A lower bound from an effective Hamiltonian: one C–C σ bond and one C–O σ bond of glycolonitrile with its O–C2 bond stretched to 2.90 Å

Glycolonitrile (C₂H₃NO, SMILES OCC#N, with its heavy atoms numbered from the left), with its O–C2 bond stretched from 1.41 to 2.90 Å. Bond lengths in Å: C2–C3 1.45. We keep 4 electrons in 4 localized RHF/6-31G orbitals, and freeze the other 26. Filled in the mean field: 1 = σ(C2–C3), 2 = σ(O–C2). Empty: 3 = σ*(O–C2), 4 = σ*(C2–C3).
H = Σ h_pq E_pq + ½ Σ (pq|rs) (E_pq E_rs − δ_qr E_ps), where E_pq = a†_p↑ a_q↑ + a†_p↓ a_q↓. It is defined by these rounded integrals, in millihartree, with h_pq = h_qp and (pq|rs) = (qp|rs) = (rs|pq). Any others are small, and are set to zero.
h11 = −2157, h22 = −1328, h33 = −1373, h44 = −1110, h12 = −17, h13 = 8, h14 = −49, h23 = 157, h24 = −39, h34 = 58
(11|11) = 710, (11|22) = 269, (11|33) = 378, (11|44) = 659, (22|22) = 446, (22|33) = 414, (22|44) = 280, (33|33) = 468, (33|44) = 404, (44|44) = 664
(12|12) = 11, (13|13) = 18, (14|14) = 154, (23|23) = 192, (24|24) = 11, (34|34) = 26
(11|12) = −5, (11|13) = 10, (11|14) = −22, (11|23) = −129, (11|24) = 29, (11|34) = 1, (22|12) = 10, (22|13) = −12, (22|14) = 39, (22|23) = 87, (22|24) = −6, (22|34) = −14, (33|12) = 11, (33|13) = −9, (33|14) = 74, (33|23) = −26, (33|24) = 2, (33|34) = −4, (44|12) = −3, (44|13) = 7, (44|14) = 4, (44|23) = −141, (44|24) = 25, (44|34) = 6
(12|13) = −13, (12|14) = 13, (12|23) = −6, (12|24) = 7, (12|34) = −14, (13|14) = −5, (13|23) = 2, (13|24) = −10, (13|34) = 19, (14|23) = −41, (14|24) = −4, (14|34) = 4, (23|24) = −15, (23|34) = −9, (24|34) = −13

The aim is a lower bound on the lowest singlet level from a small matrix. The search is for the few configurations that have to be treated exactly. The exact low levels and their states were computed first, by diagonalization. No proof relies on them, but they were used to pose the problem, and help to choose where to start, which bounds to try or keep and when to stop. A ket such as |2ud0⟩ is the normalized, spin-adapted configuration with those occupations n1, n2, …, where u and d are single electrons that raise and lower the running spin by ½ (Condon–Shortley phases, creators in orbital order). Numbers are shown rounded, so 0.00 need not be exactly zero, and bounds are rounded outwards. Any number whose inputs aren't all shown comes from unrounded values, and a list of the lowest or largest may stop within a tie.

Setting up
E₁ ≤ E₂ ≤ … are the levels of H on the 20 singlet configurations of 4 electrons.
Measure energies from ⟨2200|H|2200⟩ = 2h11 + 2h22 + (11|11) + (22|22) + 4(11|22) − 2(12|12) = −2·2157 − 2·1328 + 710 + 446 + 4·269 − 2·11 = −4760. The mean field of |2200⟩, F_pq = h_pq + Σ_r n_r [(pq|rr) − ½(pr|rq)], has F11 = −920, F22 = −355, F33 = 1, F44 = 603, F12 = −12 and F34 = 52, with the rest at most 1 in size.
The lowest diagonal energies:
  |2200⟩ at 0
  ⟨2ud0|H|2ud0⟩ = F33 − F22 − (22|33) + 2(23|23) = 1 + 355 − 414 + 2·192 = 326 (σ(O–C2) → σ*(O–C2))
  ⟨2020|H|2020⟩ = 2F33 − 2F22 + (22|22) + (33|33) − 4(22|33) + 2(23|23) = 2 + 2·355 + 446 + 468 − 4·414 + 2·192 = 354 (σ(O–C2)² → σ*(O–C2)²)
  ⟨u2d0|H|u2d0⟩ = F33 − F11 − (11|33) + 2(13|13) = 1 + 920 − 378 + 2·18 = 579 (σ(C2–C3) → σ*(O–C2))
  |ud20⟩ at 651, |2u0d⟩ at 700

Round 1
Gershgorin's theorem, with positive weights w, comes from a square (w_g c_f ± w_f c_g)² in the amplitudes of each two coupled configurations. Outside a chosen model space, it puts H above the diagonal matrix G_f = H_ff − R_f/w_f, with R_f = Σ |H_fg| w_g over the others outside. If the model space has m configurations, then by min-max level m + 1 is at least the lowest row G_f.
Take |2200⟩ as the model space. To reach a target t, start at w = 1 and keep raising each weight to the first whole number above R_f/(H_ff − t).
Take the target t = 70, the best for the fold below of ten that were tried, each raised by bisection as far as limited weights allow. Two rows fall short, needing 630/256 = 2.5 for |2ud0⟩ and 653/284 = 2.3 for |2020⟩. The weights settle at 8 for |2ud0⟩ and |2020⟩; 2 for |u2d0⟩, |ud20⟩, |2u0d⟩, |20ud⟩, |udud⟩, |u20d⟩, |uudd⟩ and |u02d⟩; 1 elsewhere. For example:
  |2ud0⟩: 326 − (161·8 to |2020⟩ + 154 to |0ud2⟩ + 568 to 14 others)/8 = 75
Solving numerically puts the best energy e for the fold below near −168. For comparison, first take e = 0.
Let i and j run over a model space, and on the span of the other configurations let H be at least a diagonal matrix with entries b_f > e. Completing the square in their amplitudes folds them into the effective Hamiltonian M_ij = H_ij − Σ_f H_if H_fj/(b_f − e) (Löwdin's partitioning). As H − e has no more negative eigenvalues than M − e, and M falls as e rises, level k is at least the lesser of e and M's k-th eigenvalue.
Fold into |2200⟩, with b_f = G_f and e = 0. The largest terms:
  |2020⟩: coupling 192; H_ff = 354, b_f − e = 97
  |uudd⟩: coupling −54; H_ff = 1346.5, b_f − e = 339
  |udud⟩: coupling 51; H_ff = 1045.5, b_f − e = 210
  |0202⟩: coupling 154; H_ff = 2092, b_f − e = 1432
Then:
  M11 = 0 − 192²/97 − 154²/1432 − 51²/210 − … = −420.6
So E₁ ≥ −420.6. As e falls from 0, M rises at the rate Σ H_1f²/(b_f − e)² = 4.04 at first, so the two meet below −421/5.04 = −83, rounded up.
Fold into |2200⟩, with b_f = G_f and e = −168. The largest terms:
  |2020⟩: coupling 192; H_ff = 354, b_f − e = 265
  |uudd⟩: coupling −54; H_ff = 1346.5, b_f − e = 507
  |udud⟩: coupling 51; H_ff = 1045.5, b_f − e = 378
  |0202⟩: coupling 154; H_ff = 2092, b_f − e = 1600
Then:
  M11 = 0 − 192²/265 − 154²/1600 − 51²/378 − … = −168.2
So E₁ ≥ −168.2.
A configuration with the coupling v to M's eigenvector costs the bound v²/(b_f − e), against a second-order estimate of v²/(H_ff − e). Moving it into the model space should save about the difference, but moving in a low configuration may instead raise every b_f.
Candidates:
  |2ud0⟩: H_ff = 326, v = −1.4, cost 0.008, estimate 0.004
  |2020⟩: H_ff = 354, v = 192, cost 139, estimate 71
  |udud⟩: H_ff = 1045.5, v = 51, cost 6.9, estimate 2.1
Moving in each one, with a new scan of the targets for each:
  |2ud0⟩, with t = 240: E₁ ≥ −141.2
  |2020⟩, with t = 230: E₁ ≥ −124.4
  |udud⟩, with t = 80: E₁ ≥ −161.4

Round 2
Take |2200⟩ and |2020⟩ as the model space.
Take the target t = 230. Four rows fall short, the worst needing 469/96 = 4.9 for |2ud0⟩, 426/349 = 1.2 for |u2d0⟩ and 476/421 = 1.1 for |ud20⟩. The weights settle at 8 for |2ud0⟩; 3 for |2u0d⟩; 2 for |u2d0⟩, |ud20⟩, |20ud⟩, |udud⟩, |u20d⟩, |uudd⟩ and |u02d⟩; 1 elsewhere. For example:
  |2ud0⟩: 326 − (154 to |0ud2⟩ + 72·2 to |u02d⟩ + 460 to 13 others)/8 = 231
Fold into |2200⟩ and |2020⟩, with b_f = G_f and e = −124.4. The largest terms:
  |2ud0⟩: couplings −1.4, −161; H_ff = 326, b_f − e = 356
  |20ud⟩: couplings −21, 86; H_ff = 1005, b_f − e = 603
  |uudd⟩: couplings −54, −71; H_ff = 1346.5, b_f − e = 742
  |0202⟩: couplings 154, 0; H_ff = 2092, b_f − e = 1538
  |0022⟩: couplings 0, 154; H_ff = 2490, b_f − e = 1688
Then:
  M11 = 0 − 154²/1538 − 51²/377 − 54²/742 − … = −27.4
  M22 = 354 − 161²/356 − 154²/1688 − 86²/603 − … = 236.8
  M12 = 192 − 54·71/742 + 21·86/603 − 51·13/377 + … = 187.1
M's lower triangle:
  |2200⟩: −27.4
  |2020⟩: 187.1, 236.8
Its eigenvalues are −124.3 and 333.7. So E₁ ≥ −124.4.
The eigenvector for E₁ is (0.89, −0.46). Candidates:
  |2ud0⟩: H_ff = 326, v = 73, cost 15, estimate 12
  |2u0d⟩: H_ff = 700, v = 5.9, cost 0.073, estimate 0.042
  |udud⟩: H_ff = 1045.5, v = 39, cost 4.1, estimate 1.3
  |0202⟩: H_ff = 2092, v = 136.7, cost 12, estimate 8.4
Moving in each pair, with a new scan of the targets for each, but keeping equal weights where they do nearly as well:
  |2ud0⟩ and |2u0d⟩, with equal weights: E₁ ≥ −118.8
  |2ud0⟩ and |udud⟩, with equal weights: E₁ ≥ −116.2
  |2ud0⟩ and |0202⟩, with t = 0.8 H_ff − 290: E₁ ≥ −116.2
  |2u0d⟩ and |udud⟩, with t = 250: E₁ ≥ −119.4
  |2u0d⟩ and |0202⟩, with t = 240: E₁ ≥ −119.3
  |udud⟩ and |0202⟩, with t = 0.4 H_ff + 100: E₁ ≥ −121.6

Round 3
Take |2200⟩, |2020⟩, |2ud0⟩ and |udud⟩ as the model space. Equal weights give:
  |u2d0⟩: 579 − (115 to |ud20⟩ + 115 to |02ud⟩ + 41 to |u20d⟩ + 116 to 10 others) = 192
  |ud20⟩: 651 − (126 to |0u2d⟩ + 115 to |u2d0⟩ + 26 to |ud02⟩ + 128 to 10 others) = 256
  |2u0d⟩: 700 − (242 to |20ud⟩ + 44 to |2002⟩ + 42 to |ud02⟩ + 120 to 10 others) = 252
The other 13 rows are at least 528. So E₅ ≥ 192.
Fold into |2200⟩, |2020⟩, |2ud0⟩ and |udud⟩, with b_f = G_f and e = −116.2. The largest terms:
  |20ud⟩: couplings −21, 86, −1, −18; H_ff = 1005, b_f − e = 644
  |ud20⟩: couplings −2.8, −2.8, −9, 72; H_ff = 651, b_f − e = 372
  |uudd⟩: couplings −54, −71, 28, −275; H_ff = 1346.5, b_f − e = 997
  |u02d⟩: couplings 0, 82, −72, 89; H_ff = 1548, b_f − e = 963
  |0202⟩: couplings 154, 0, 0, 13; H_ff = 2092, b_f − e = 1706
  |0022⟩: couplings 0, 154, 0, 51; H_ff = 2490, b_f − e = 1967
Then:
  M11 = 0 − 154²/1706 − 54²/997 − 21²/644 − … = −17.9
  M22 = 354 − 154²/1967 − 86²/644 − 82²/963 − … = 316.9
  M33 = 326 − 154²/1966 − 68²/837 − 72²/963 − … = 297.8
  M44 = 1045.5 − 275²/997 − 72²/372 − 89²/963 − … = 933.5
  M24 = 13 − 71·275/997 − 82·89/963 − 154·51/1967 + … = −16.7
M's lower triangle:
  |2200⟩: −17.9
  |2020⟩: 190.7, 316.9
  |2ud0⟩: −0.2, −151.8, 297.8
  |udud⟩: 35.0, −16.7, −12.5, 933.5
Its eigenvalues are −116.2, 210.7, 500.7 and 935.1. So E₁ ≥ −116.2.

A trial state for E₁
Let ψ be the normalized lowest state in a trial space of selected configurations, with the mean μ (an upper bound), the residual r = (H − μ)ψ and the variance σ² = |r|². Select |2200⟩, |2020⟩, |2ud0⟩ and |udud⟩. Then μ = −96.5 and σ² = 28000. Here ψ = 0.88|2200⟩ − 0.44|2020⟩ − 0.17|2ud0⟩ − 0.04|udud⟩.
The largest |r| are 136 on |0202⟩, 69 on |0022⟩ and 55 on |20ud⟩. Add all above 50, which takes the trial space from four to seven configurations. Then μ = −110.1 and σ² = 2000.

Result
So E₁ lies in [−116.2, −110.1], a window of 6.1. Diagonalization gives E₁ = −111.40 and E₂ = 212 (computed).

A second case: two C–N π bonds and two lone pairs of glycolonitrile with its C3–N bond stretched to 1.35 Å

Glycolonitrile (C₂H₃NO, SMILES OCC#N, with its heavy atoms numbered from the left), with its C3–N bond stretched from 1.14 to 1.35 Å. We keep 8 electrons in 6 localized RHF/6-31G orbitals, and freeze the other 22. Filled in the mean field: 1 = sp(O), 2 = sp(N), 3 = π(C3–N), 4 = π′(C3–N). Empty: 5 = π*(C3–N), 6 = π*′(C3–N).
Now H has these integrals:
h11 = −2586, h22 = −3528, h33 = −3004, h44 = −3044, h55 = −2821, h66 = −2747, h12 = 4, h13 = 11, h14 = 4, h15 = −31, h16 = 8, h23 = 7, h24 = −1, h25 = −6, h26 = 2, h35 = 364, h45 = 1, h46 = 357, h56 = 6
(11|11) = 893, (11|22) = 129, (11|33) = 167, (11|44) = 160, (11|55) = 176, (11|66) = 177, (22|22) = 759, (22|33) = 461, (22|44) = 487, (22|55) = 490, (22|66) = 464, (33|33) = 478, (33|44) = 446, (33|55) = 496, (33|66) = 455, (44|44) = 491, (44|55) = 463, (44|66) = 491, (55|55) = 535, (55|66) = 488, (66|66) = 528
(23|23) = 50, (24|24) = 58, (25|25) = 64, (26|26) = 56, (34|34) = 19, (35|35) = 163, (36|36) = 15, (45|45) = 15, (46|46) = 159, (56|56) = 21
(11|13) = −7, (11|15) = −28, (11|16) = 11, (11|35) = 31, (11|46) = 29, (22|13) = −5, (22|15) = 12, (22|35) = −184, (22|46) = −183, (33|15) = 11, (33|35) = −29, (33|46) = −27, (44|15) = 10, (44|16) = −4, (44|35) = −44, (44|46) = −51, (55|15) = 12, (55|16) = −4, (55|35) = −22, (55|46) = −22, (66|15) = 11, (66|16) = −4
(13|35) = 6, (13|46) = 5, (23|25) = −55, (24|26) = −55, (34|45) = −4, (34|56) = 18, (35|46) = 131, (36|45) = 15

The aim is a lower bound on the lowest singlet level from a small matrix. The search is for the few configurations that have to be treated exactly. Again the exact levels and states were used to pose the problem, and help to choose where to start, which bounds to try or keep and when to stop.

Setting up
E₁ ≤ E₂ ≤ … are the levels of H on the 105 singlet configurations of 8 electrons.
Measure energies from ⟨222200|H|222200⟩ = −14557. The mean field of |222200⟩ has F11 = −781, F22 = −723, F33 = −447, F44 = −444, F55 = 187, F66 = 197 and F16 = 11, with the rest at most 7 in size.
The lowest diagonal energies:
  |222200⟩ at 0
  ⟨222ud0|H|222ud0⟩ = F55 − F44 − (44|55) + 2(45|45) = 187 + 444 − 463 + 2·15 = 198 (π′ → π*)
  ⟨22u20d|H|22u20d⟩ = F66 − F33 − (33|66) + 2(36|36) = 197 + 447 − 455 + 2·15 = 219 (π → π*′)
  |22u2d0⟩ at 464

Round 1
Take |222200⟩ as the model space.
Take the target t = −190, the best for the fold below of ten that were tried, each raised by bisection as far as limited weights allow. Eight rows fall short, the worst needing 990/658 = 1.5 for |222u0d⟩, 1010/758 = 1.3 for |2u220d⟩ and 1338/982 = 1.4 for |22uudd⟩. The weights settle at 8 for |222u0d⟩; 7 for |22u2d0⟩, |22udud⟩ and |22uudd⟩; 6 for |222002⟩; 2 to 5 for 29 more; 1 elsewhere. For example:
  |222u0d⟩: 468 − (244·7 to |22u2d0⟩ + 247·5 to |22u0d2⟩ + 2180 to 16 others)/8 = −172
Fold into |222200⟩, with b_f = G_f and e = −402. This e is a round value near the best one, which was found numerically. The largest terms:
  |222002⟩: coupling 159; H_ff = 655, b_f − e = 319
  |22uudd⟩: coupling −201; H_ff = 792, b_f − e = 250
  |22udud⟩: coupling −146; H_ff = 520, b_f − e = 297
  |220220⟩: coupling 163; H_ff = 623, b_f − e = 347
Then:
  M11 = 0 − 201²/250 − 159²/319 − 163²/347 − … = −403.33
So E₁ ≥ −403.4.
Candidates:
  |222u0d⟩: H_ff = 468, v = −1.4, cost 0.009, estimate 0.002
  |222002⟩: H_ff = 655, v = 159, cost 79, estimate 24
  |22u2d0⟩: H_ff = 464, v = 0, cost 0, estimate 0
  |22uudd⟩: H_ff = 792, v = −201, cost 162, estimate 34
  |220220⟩: H_ff = 623, v = 163, cost 77, estimate 26
Moving in each pair, with a new scan of the targets for each:
  |222u0d⟩ and |222002⟩, with t = −50: E₁ ≥ −289
  |222u0d⟩ and |22u2d0⟩, with t = −50: E₁ ≥ −362
  |222u0d⟩ and |22uudd⟩, with t = −50: E₁ ≥ −304
  |222u0d⟩ and |220220⟩, with t = −50: E₁ ≥ −301
  |222002⟩ and |22u2d0⟩, with t = −50: E₁ ≥ −289
  |222002⟩ and |22uudd⟩, with t = −70: E₁ ≥ −200
  |222002⟩ and |220220⟩, with t = −230: E₁ ≥ −248
  |22u2d0⟩ and |22uudd⟩, with t = −50: E₁ ≥ −254
  |22u2d0⟩ and |220220⟩, with t = −50: E₁ ≥ −305
  |22uudd⟩ and |220220⟩, with t = −230: E₁ ≥ −226

Round 2
Take |222200⟩, |222002⟩ and |22uudd⟩ as the model space.
Take the target t = −70. 10 rows fall short, the worst needing 859/534 = 1.6 for |22u2d0⟩, 870/538 = 1.6 for |222u0d⟩ and 1010/638 = 1.6 for |2u220d⟩. The weights settle at 7 for |22u2d0⟩, |222u0d⟩, |2u22d0⟩ and |2u220d⟩; 2 to 5 for 23 more; 1 elsewhere. For example:
  |222u0d⟩: 468 − (244·7 to |22u2d0⟩ + 247·4 to |22u0d2⟩ + 1062 to 14 others)/7 = −69
Fold into |222200⟩, |222002⟩ and |22uudd⟩, with b_f = G_f and e = −200. The largest terms:
  |222u0d⟩: couplings −1.4, 71, −49; H_ff = 468, b_f − e = 131
  |22udud⟩: couplings −146, −95, 253; H_ff = 520, b_f − e = 288
  |22u0d2⟩: couplings 0, 119, −67; H_ff = 1141, b_f − e = 236
  |220220⟩: couplings 163, 0, −227; H_ff = 623, b_f − e = 313
  |220022⟩: couplings 0, 163, −201; H_ff = 1322, b_f − e = 614
Then:
  M11 = 0 − 163²/313 − 146²/288 − 56²/272 − … = −180.9
  M22 = 655 − 119²/236 − 163²/614 − 71²/131 − … = 457.2
  M33 = 792 − 253²/288 − 227²/313 − 201²/614 − … = 250.0
  M13 = −200.9 + 146·253/288 + 163·227/313 − 15·26/131 + … = 40.4
  M23 = −226.9 + 95·253/288 + 163·201/614 + 119·67/236 + … = −35.8
M's lower triangle:
  |222200⟩: −180.9
  |222002⟩: 96.42, 457.184
  |22uudd⟩: 40.4, −35.78, 250.0
Its eigenvalues are −199.7, 250.6 and 475.35. So E₁ ≥ −200.
The eigenvector for E₁ is (0.98, −0.15, −0.10). Candidates:
  |222u0d⟩: H_ff = 468, v = −7.1, cost 0.38, estimate 0.075
  |22u2d0⟩: H_ff = 464, v = 0.49, cost 0.002, estimate 0.000
  |22udud⟩: H_ff = 520, v = −155, cost 83, estimate 33
  |220220⟩: H_ff = 623, v = 183, cost 107, estimate 41
  |202202⟩: H_ff = 1383, v = 46.4, cost 7.9, estimate 1.4
Moving in each pair, with a new scan of the targets for each:
  |222u0d⟩ and |22u2d0⟩, with t = −230: E₁ ≥ −224.5
  |222u0d⟩ and |22udud⟩, with t = −50: E₁ ≥ −144.5
  |222u0d⟩ and |220220⟩, with t = −50: E₁ ≥ −152.0
  |222u0d⟩ and |202202⟩, with t = −50: E₁ ≥ −236.6
  |22u2d0⟩ and |22udud⟩, with t = −50: E₁ ≥ −160.5
  |22u2d0⟩ and |220220⟩, with t = −50: E₁ ≥ −166.5
  |22u2d0⟩ and |202202⟩, with t = −50: E₁ ≥ −208.9
  |22udud⟩ and |220220⟩, with t = −60: E₁ ≥ −153.8
  |22udud⟩ and |202202⟩, with t = −60: E₁ ≥ −186.9
  |220220⟩ and |202202⟩, with t = −60: E₁ ≥ −192.3

Round 3
Take |222200⟩, |222002⟩, |22uudd⟩, |222u0d⟩ and |22udud⟩ as the model space.
Take the target t = −50. Nine rows fall short, the worst needing 363/269 = 1.3 for |22u20d⟩, 909/598 = 1.5 for |2u22d0⟩ and 1009/618 = 1.6 for |2u220d⟩. The weights settle at 7 for |2u22d0⟩ and |2u220d⟩; 5 for |2ud220⟩, |2u2d02⟩, |2uu2dd⟩ and |2u2udd⟩; 2 to 4 for 13 more; 1 elsewhere. For example:
  |2u22d0⟩: 548 − (217·5 to |2ud220⟩ + 174.7·4 to |2udu2d⟩ + 2027 to 15 others)/7 = 4
Fold into |222200⟩, |222002⟩, |22uudd⟩, |222u0d⟩ and |22udud⟩, with b_f = G_f and e = −144.5. The largest terms:
  |22u2d0⟩: couplings 0, 0, −4.9, 244, −2.8; H_ff = 464, b_f − e = 259
  |22u0d2⟩: couplings 0, 119, −67, 247, −39; H_ff = 1141, b_f − e = 368
  |220220⟩: couplings 163, 0, −227, 0, −95; H_ff = 623, b_f − e = 329
  |220u2d⟩: couplings 0, 0, −62, 163, −30; H_ff = 1113, b_f − e = 190
  |220022⟩: couplings 0, 163, −201, 0, −146; H_ff = 1322, b_f − e = 888
  |202202⟩: couplings 56, 58, 0, 78, 0; H_ff = 1383, b_f − e = 782
Then:
  M11 = 0 − 163²/329 − 64²/463 − 56²/782 − … = −96.3
  M22 = 655 − 119²/368 − 163²/888 − 58²/782 − … = 576.5
  M33 = 792 − 227²/329 − 201²/888 − 62²/190 − … = 541.5
  M44 = 468 − 244²/259 − 247²/368 − 163²/190 − … = −80.3
  M35 = 252.9 − 227·95/329 − 201·146/888 − 62·30/190 + … = 127.6
M's lower triangle:
  |222200⟩: −96.3
  |222002⟩: 153.1, 576.5
  |22uudd⟩: −90.9, −171.3, 541.5
  |222u0d⟩: −6.8, −14.8, 59.5, −80.33
  |22udud⟩: −100.8, −58.1, 127.6, 24.0, 452.0
Its eigenvalues are −144.4, −86.1, 347.8, 447.4 and 828.7. So E₁ ≥ −144.5.

A trial state for E₁
Select |222200⟩, |222002⟩, |22uudd⟩, |222u0d⟩ and |22udud⟩. Then μ = −77.59 and σ² = 26200. Here ψ = 0.97|222200⟩ + 0.15|22udud⟩ − 0.15|222002⟩ + 0.14|22uudd⟩ + 0.04|222u0d⟩.
The largest |r| are 111 on |220220⟩, 75 on |220022⟩ and 62 on |202220⟩. Add all above 30, which takes the trial space from five to nine configurations. Then μ = −106.2 and σ² = 2400.

Result
So E₁ lies in [−144.5, −106.2], a window of 38.3. Diagonalization gives E₁ = −108.05 and E₂ = 168 (computed).